Ten impenetrable particles of unequal masses

Point particles of masses 4, 4, 2, 4, 4, 3, 6, 4, 2 and 6 keep that order in a hard box of length 1. H = −Σ(1/mᵢ)∂ᵢ², and ψ vanishes at every contact, so this is a billiard in a 10-simplex. Bound its ground energy E, in units of π².

Bounds are rounded outwards (lower ones down, upper ones up). Percentages come from the printed bounds.

Equal masses m are free fermions with E = 385/m, and adding mass lowers E, so 385/6 ≤ E ≤ 385/2.

Let s₀, …, s₁₀ be the gaps. Their product φ is positive, and its local energy Hφ/φ, whose minimum is a lower bound (Barta), is 1/(2s₀s₁) + 1/(2s₁s₂) + 1/(s₂s₃) + 1/(2s₃s₄) + 1/(2s₄s₅) + 2/(3s₅s₆) + 1/(3s₆s₇) + 1/(2s₇s₈) + 1/(s₈s₉) + 1/(3s₉s₁₀). Apply AM–GM with the weights (7, 4, 8, 5, 5, 7, 4, 5, 8, 6)/59. The resulting monomial is least at s = (7, 11, 12, 13, 10, 12, 11, 9, 13, 14, 6)/118, so π²E ≥ 8×59³/(6⁶·7⁷·9⁹·10¹⁰·11²²·12²⁴·13²⁶·14¹⁴·16²⁰·20¹⁵·21⁷·24⁴·28⁷·36⁶)^(1/59), or E ≥ 65.67.

Dropping the kinetic energy of every (k + 1)-th particle turns it into a wall that may stand anywhere. A block between walls costs e/length², and by Hölder the blocks together cost at least (Σ∛e)³. Unequal blocks are triangles and tetrahedra, certified by finite elements. Their e and all cube roots are rounded down.

k | frozen particles | blocks' masses and e | cost
1 | 1, 3, 5, 7, 9 | (4) 1/4; (4) 1/4; (3) 1/3; (4) 1/4; (6) 1/6 | (0.629 + 0.629 + 0.693 + 0.629 + 0.550)³ ≥ 30.66
1 | 2, 4, 6, 8, 10 | (4) 1/4; (2) 1/2; (4) 1/4; (6) 1/6; (2) 1/2 | (0.629 + 0.793 + 0.629 + 0.550 + 0.793)³ ≥ 39.09
2 | 1, 4, 7, 10 | (4, 2) 1.821; (4, 3) 1.450; (4, 2) 1.821 | (1.221 + 1.131 + 1.221)³ ≥ 45.61
2 | 2, 5, 8 | (4) 1/4; (2, 4) 1.821; (3, 6) 1.214; (2, 6) 1.555 | (0.629 + 1.221 + 1.066 + 1.158)³ ≥ 67.61
2 | 3, 6, 9 | (4, 4) 5/4; (4, 4) 5/4; (6, 4) 1.031; (6) 1/6 | (1.077 + 1.077 + 1.010 + 0.550)³ ≥ 51.23
3 | 1, 5, 9 | (4, 2, 4) 4.446; (3, 6, 4) 3.506; (6) 1/6 | (1.644 + 1.519 + 0.550)³ ≥ 51.18
3 | 2, 6, 10 | (4) 1/4; (2, 4, 4) 4.581; (6, 4, 2) 4.058 | (0.629 + 1.660 + 1.595)³ ≥ 58.59
3 | 3, 7 | (4, 4) 5/4; (4, 4, 3) 3.888; (4, 2, 6) 3.962 | (1.077 + 1.572 + 1.582)³ ≥ 75.74
3 | 4, 8 | (4, 4, 2) 4.581; (4, 3, 6) 3.381; (2, 6) 1.555 | (1.660 + 1.500 + 1.158)³ ≥ 80.50

Each particle moves in k of its k + 1 rows, so E ≥ 30.66 + 39.09 ≥ 69.75, E ≥ (45.61 + 67.61 + 51.23)/2 ≥ 82.22 and E ≥ (51.18 + 58.59 + 75.74 + 80.50)/3 ≥ 88.67. From above, try Πsᵃ, with a power a for each gap.

gap | adjacent Σ1/m | a | Σ(1/m)/(2a − 1) | mean s
s₀ | 1/4 | 5/4 | 1/6 | 3.5/44.5 = 0.079
s₁ | 1/4 + 1/4 = 1/2 | 3/2 | 1/4 | 4/44.5 = 0.090
s₂ | 1/4 + 1/2 = 3/4 | 7/4 | 3/10 | 4.5/44.5 = 0.101
s₃ | 1/2 + 1/4 = 3/4 | 7/4 | 3/10 | 4.5/44.5 = 0.101
s₄ | 1/4 + 1/4 = 1/2 | 3/2 | 1/4 | 4/44.5 = 0.090
s₅ | 1/4 + 1/3 = 7/12 | 3/2 | 7/24 | 4/44.5 = 0.090
s₆ | 1/3 + 1/6 = 1/2 | 3/2 | 1/4 | 4/44.5 = 0.090
s₇ | 1/6 + 1/4 = 5/12 | 3/2 | 5/24 | 4/44.5 = 0.090
s₈ | 1/4 + 1/2 = 3/4 | 7/4 | 3/10 | 4.5/44.5 = 0.101
s₉ | 1/2 + 1/6 = 2/3 | 7/4 | 4/15 | 4.5/44.5 = 0.101
s₁₀ | 1/6 | 1 | 1/6 | 3/44.5 = 0.067

With Σ(2a + 1) = 44.5 and the fourth column's sum, Dirichlet's integral gives π²E ≤ 43.5×42.5×(11/4)/4. A polynomial factor improves on it:

degree | terms | E ≤ | excess over 88.67 | time
0 | 1 | 128.8 | 45% | 10 ms
1 | 11 | 128.1 | 44% | 9 ms
2 | 66 | 118.8 | 34% | 20 ms
3 | 286 | 116.3 | 31% | 0.2 s

So 88.67 ≤ E ≤ 116.3, where the lower bound is that of k = 3. The last trial state has the mean gaps (0.072, 0.090, 0.104, 0.104, 0.092, 0.095, 0.091, 0.086, 0.103, 0.099, 0.064).